A bound from hypervirial identities for a Coulomb-plus-linear potential in three dimensions

(a) A particle in three dimensions has H = −∇² + V with V = r/2 − 4/r (ħ²/2m = 1). E₀ is its lowest energy with angular momentum ℓ = 2. Bound E₀ from below using only the relations between the moments of an eigenstate.
(b) As in (a), with V = r/2 − 6/r.
(c) As in (a), with V = r/2 − 10/r.

Bounds are rounded outwards (lower ones down, upper ones up). Gaps and percentages come from the rounded numbers as printed.

(a) Writing ψ = r²Yf(r), with Y a spherical harmonic, makes f a radial function in 7 dimensions, with ∇²f = f″ + 6f′/r and weight r⁶.

In an eigenstate the commutator of H with rⁿ⁺¹ d/dr averages to zero. Eliminating f′² by the equation of motion leaves E⟨rⁿ⟩ = ⟨rⁿV + rⁿ⁺¹V′/(2n + 2)⟩ − (n(n − 5)(n + 5)/(4(n + 1)))⟨rⁿ⁻²⟩. A combination of these reads E⟨w⟩ = ⟨wU⟩, and if its weight w(r) is positive then E ≥ inf U.

Here
  n = 1: E⟨r⟩ = ⟨5r²/8 − 3 + 3/r⟩
The weight w = r gives wU = 5r²/8 − 3 + 3/r, and
  r²(U − 1/4) = 5r³/8 − r²/4 − 3r + 3 = (r − 4/3)²(5r/8 + 2/3) + (3/4)(r − 14/9)² ≥ 0
so E₀ ≥ 1/4 = 0.25.

Upper bound. The mean energy of any trial state is at least E₀. Take f = φ = r e^(−5r/3), so that f′/φ = 1/r − 5/3. Averaging over the normalized φ², ⟨rⁿ⁺¹⟩/⟨rⁿ⟩ = 3(n + 9)/10, so ⟨1/r²⟩ = 25/126, ⟨1/r⟩ = 5/12 and ⟨r⟩ = 27/10. Then
  kinetic = ⟨25/9 − 10/(3r) + 1/r²⟩ = 25/9 − 25/18 + 25/126 = 100/63
  potential = ⟨r/2 − 4/r⟩ = 27/20 − 5/3 = −19/60
and E₀ ≤ 100/63 − 19/60 = 1601/1260 < 1.271.

So 0.250 ≤ E₀ ≤ 1.271, a gap of 68% of the kinetic energy (1.50). Numerically (uncertified) E₀ ≈ 1.2641. On the same scale the lower bound misses it by 68%, and the upper by 0.46%.

(b) Here
  n = 1: E⟨r⟩ = ⟨5r²/8 − 9/2 + 3/r⟩
The weight w = r gives wU = 5r²/8 − 9/2 + 3/r, and
  r²(U + 1) = 5r³/8 + r² − 9r/2 + 3 = (r − 1)²(5r/8 + 47/32) + (25/32)(r − 7/5)² ≥ 0
so E₀ ≥ −1.

Upper bound. Take f = φ = r^(2/3) e^(−5r/3), so that f′/φ = 2/(3r) − 5/3. Averaging over the normalized φ², ⟨rⁿ⁺¹⟩/⟨rⁿ⟩ = (3n + 25)/10, so ⟨1/r²⟩ = 50/209, ⟨1/r⟩ = 5/11 and ⟨r⟩ = 5/2. Then
  kinetic = ⟨25/9 − 20/(9r) + 4/(9r²)⟩ = 25/9 − 100/99 + 200/1881 = 1175/627
  potential = ⟨r/2 − 6/r⟩ = 5/4 − 30/11 = −65/44
and E₀ ≤ 1175/627 − 65/44 = 995/2508 < 0.397.

So −1.000 ≤ E₀ ≤ 0.397, a gap of 69% of the kinetic energy (2.02). Numerically (uncertified) E₀ ≈ 0.3890. On the same scale the lower bound misses it by 69%, and the upper by 0.40%.

(c) Here
  n = 1: E⟨r⟩ = ⟨5r²/8 − 15/2 + 3/r⟩
The weight w = r gives wU = 5r²/8 − 15/2 + 3/r, and
  r²(U + 17/4) = 5r³/8 + 17r²/4 − 15r/2 + 3 = (r − 2/3)²(5r/8 + 41/24) + (27/8)(r − 22/27)² ≥ 0
so E₀ ≥ −17/4 = −4.25.

Upper bound. Take f = φ = e^(−2r), so that f′/φ = −2. Averaging over the normalized φ², ⟨rⁿ⁺¹⟩/⟨rⁿ⟩ = (n + 7)/4, so ⟨1/r⟩ = 2/3 and ⟨r⟩ = 7/4. Then
  kinetic = 4
  potential = ⟨r/2 − 10/r⟩ = 7/8 − 20/3 = −139/24
and E₀ ≤ 4 − 139/24 = −43/24 < −1.79.

So −4.25 ≤ E₀ ≤ −1.79, a gap of 68% of the kinetic energy (3.62). Numerically (uncertified) E₀ ≈ −1.809. On the same scale the lower bound misses it by 67%, and the upper by 0.52%.